Inner projections for two particles on a 4-sphere, with inverse-quartic repulsion

Two spin-½ fermions on the surface of a 4-sphere in ℝ⁵ have H = −½(∇₁² + ∇₂²) + V, with V = 5/r⁴ along the chord r, for unit radius. E is the lowest level of symmetry ¹S, whose states are functions of r alone.

Bounds are rounded outwards (lower ones down, upper ones up). Gaps come from the printed numbers.

Write the state as f(r) times the free state with orbital momenta 0 and 0. On f, H = K + V, and means ⟨…⟩ have the weight r³(4 − r²) on [0, 2]. Here Krᵏ = ¼k(k + 6) rᵏ − k(k + 2) rᵏ⁻², so Kr = −3/r + (7/4)r and Kr² = −8 + 4r². Its levels are 0, 4, 10, … ⟨Krᵏ⟩ = 0 and ⟨r⟩ = 48/35 give ⟨r⁻¹⟩ = 4/5, ⟨r²⟩ = 2, ⟨r³⟩ = 64/21, ⟨r⁴⟩ = 24/5, ⟨r⁵⟩ = 256/33, ⟨r⁶⟩ = 64/5, ⟨r⁷⟩ = 3072/143 and ⟨r⁸⟩ = 256/7.

Schwarz's inequality gives V ≥ |g⟩⟨g|/⟨g²/V⟩ for any g. Choosing g = (K − ε)f makes this weaker repulsion solvable: it lifts as many of K's levels above ε as the quadratic form G = ⟨fg⟩ + ⟨g²/V⟩ has negative directions. Try f = 1, with Kf = 0 and 1/V = r⁴/5:
⟨r⁴f²⟩ = ⟨r⁴⟩ = 24/5.
So G = (24/25)ε² − ε, negative from 0 to 1.042. Hence E ≥ 1.041.

At ε = 1.661, one level must be lifted:
f = 1 − 2r − 0.11r²
g = 6/r − 0.781 − 0.178r − 0.25729r²
⟨fg⟩ ≈ ⟨6/r − 12.781 + 0.724r + 0.18462r² + 0.53416r³ + 0.0283019r⁴⟩ ≈ −4.85508
⟨g²/V⟩ ≈ ⟨7.2r² − 1.8744r³ − 0.305208r⁴ − 0.561889r⁵ + 0.0867142r⁶ + 0.018319r⁷ + 0.0132396r⁸⟩ ≈ 4.85132.
G ≈ −0.00376 < 0, so E ≥ 1.661. Bazley's projection on 1, 2, 4, 8 and 16 of K's eigenfunctions gives 1.041, 1.584, 1.6742, 1.67540 and 1.6758562.

Building f from the first n of 1, r, r², …, with Rayleigh–Ritz in r, r², r³, …, encloses E. Gaps are relative to V's shift of this level, about 1.68.
n | lower | upper | gap | time
2 | 1.659 | 1.709 | 3.0% | 9 ms
3 | 1.661 | 1.681 | 1.2% | 10 ms
4 | 1.6719 | 1.6796 | 0.46% | 10 ms
6 | 1.67566 | 1.67597 | 0.018% | 20 ms
8 | 1.675818 | 1.675909 | 0.0054% | 30 ms
12 | 1.6758566 | 1.6758590 | 0.00014% | 70 ms
16 | 1.675857610 | 1.675857699 | 5.3×10⁻⁶% | 0.13 s
So 1.675857610 ≤ E ≤ 1.675857699.